The ground-state spin of Cr₄Fe₂ as an offset stack of two triangles

Sites 1, 3, 4, 6 are Cr³⁺ (s = 3/2); sites 2, 5 are Fe³⁺ (s = 5/2). H = Σ J Sᵢ·Sⱼ over 9 bonds (model values, cm⁻¹):
J = 20 on 1–2, 1–3, 2–3, 4–5, 4–6, 5–6
J = 10 on 2–4, 3–5
J = 8 on 3–4
Without diagonalizing, which total spin from 0 to 11 has the least energy E(S)? M is the total Sᶻ.

Bounds are rounded outwards (lower ones down, upper ones up) unless marked “about”. Differences and the percentage come from the printed bounds.

Lieb–Mattis fails on the loop 1–2–3–1, with its 3 antiferromagnetic bonds. A best collinear state turns 2, 5 down and frustrates 1–3, 3–4, 4–6, for an energy −483 + 2×108 = −267 and |M| = 1.

S(A) sums the spins on the sites A, and a ⊗ b → c gives the sizes of two spins and of their sum. In a coupled state Sᵢ acts as gᵢS(A) (projection theorem), with g = 1 at first. Joining A to B adds the energy K times the product S(A)·S(B), where K = Σ J gᵢgⱼ over the bonds between them:
  Align S(3,4) to 3: g = 1/2, inner bonds 8×2.25 = 18.
  S₁ with S₂, 3/2 ⊗ 5/2 → 1: product (2 − 3.75 − 8.75)/2 = −5.25, K = 20, energy −105; g scales by (3.75 − 5.25)/2 = −3/4 and 7/4.
  S(1,2) with S(3,4), 1 ⊗ 3 → 2: product (6 − 2 − 12)/2 = −4, K = 20×(−3/4)×(1/2) + 20×(1/2)×(7/4) + 10×(1/2)×(7/4) = 18.75, energy −75; g scales by (2 − 4)/6 = −1/3 and 4/3.
  S(1,2,3,4) with S₆, 2 ⊗ 3/2 → 7/2: product (15.75 − 6 − 3.75)/2 = 3, K = 20×(2/3) = 40/3, energy 40; g scales by (6 + 3)/15.75 = 4/7 and 3/7.
  S(1,2,3,4,6) with S₅, 7/2 ⊗ 5/2 → 1: product (2 − 15.75 − 8.75)/2 = −11.25, K = 10×(8/21) + 20×(8/21) + 20×(3/7) = 20, energy −225.
So min E ≤ 18 − 105 − 75 + 40 − 225 = −347, with S = 1. A matrix-product state certifies E(0) ≤ −364.4. Any sector with a lower bound above that is out.

Split H − 50M into solvable pieces, whose minima add up to a lower bound. M′ is a piece's own M:
  S₂·S₄ is least at 5/2 ⊗ 3/2 → 1: −5.25; likewise S₃·S₅
  3 S₂·S(1,4) − 7.5M′ is least at 5/2 ⊗ 3 → 3/2: 3×(−8.5) − 7.5×(3/2) = −36.75; likewise S₅·S(3,6)
  2 S₃·S(1,5) is least at 3/2 ⊗ 4 → 5/2: 2×(−7.5) = −15; likewise S₄·S(2,6)
  S₃·S(1,4,5) is least at 3/2 ⊗ 11/2 → 4: −9.75; likewise S₄·S(2,3,6)
  8.5 S(1,2,3)² − 42.5M′ is least at spin 3/2: 8.5×3.75 − 42.5×(3/2) = −31.875; likewise S(4,5,6)²
  1.5 S(2,3,4)² is least at spin 1/2: 1.5×0.75 = 1.125; likewise S(3,4,5)²
Bonds in several pieces get their full J: 17 + 3 = 20 on 1–2, 2–3; 17 + 2 + 1 = 20 on 1–3; 2×3 + 2 + 2×1 = 10 on 2–4; 2×3 + 2×1 = 8 on 3–4 (and bonds equivalent by symmetry). The pieces' fields total 42.5 + 7.5 = 50 on every site. Subtract the squares' s(s+1) terms, 325. The sum is −2×5.25 − 2×36.75 − 2×15 − 2×9.75 − 2×31.875 + 2×1.125 − 325 = −520, so at M = S, E(S) ≥ −520 + 50S. That reaches −364.4 at S ≈ 3.11, and excludes S ≥ 4.

A moment bound minimizes ⟨H⟩ requiring only ⟨O†O⟩ ≥ 0 for spin polynomials O of a given degree (at degree 3, scalars and vectors on connected sites), and that S² acts as S(S+1) in the moments used. Optimality adds two facts about a sector's lowest state: ⟨[H, Sᵢ·Sⱼ×Sₖ]⟩ = 0, and ⟨[O, [H, O]]⟩ ≥ 0 for O = Σ c Sᵢ·Sⱼ. Certified bounds on E(S) (costs are for S = 0), with a dash where one wasn't run:
S | multiplets | degree 1 (9 moments, <0.1 s) ≥ | degree 2 (75, <0.1 s) ≥ | + optimality (75, 0.1 s) ≥ | + degree 3 (309, 2 s) ≥ | trial ≤
0 | 43 | −420.11 | −369.86 | −369.01 | −364.58 | −364.40
1 | 119 | −414.34 | −361.08 | −359.89 | −355.71 | −355.31
2 | 171 | −395.41 | −340.45 | – | – | –
3 | 191 | −364.77 | −308.04 | – | – | –
At S = 0 the degree 3 minimization didn't converge, so that bound holds but may be needlessly low.
The spins not listed are already excluded.

Degree 1 removes none; degree 2 removes S = 1, 2 and 3. E(0) is enclosed to 0.18 cm⁻¹ (0.049% of 364.4). So the ground state has S = 0, and not the collinear 1. The lowest level of another spin lies between −355.71 + 364.4 = 8.69 and −355.31 + 364.58 = 9.27 cm⁻¹ higher. In H − hM, no higher spin crosses before h = 8.69 cm⁻¹, about 9.3 T at g = 2 (0.9337 cm⁻¹ per tesla).

Uncertified, symmetrized ⟨Sᵢ·Sⱼ⟩ at S = 0 in the last relaxation (trial state in brackets), for one bond of each symmetry class: −4.40 (−4.39) on 1–2, 0.55 (0.55) on 1–3, −3.58 (−3.57) on 2–3, −3.91 (−3.94) on 2–4, 1.35 (1.34) on 3–4.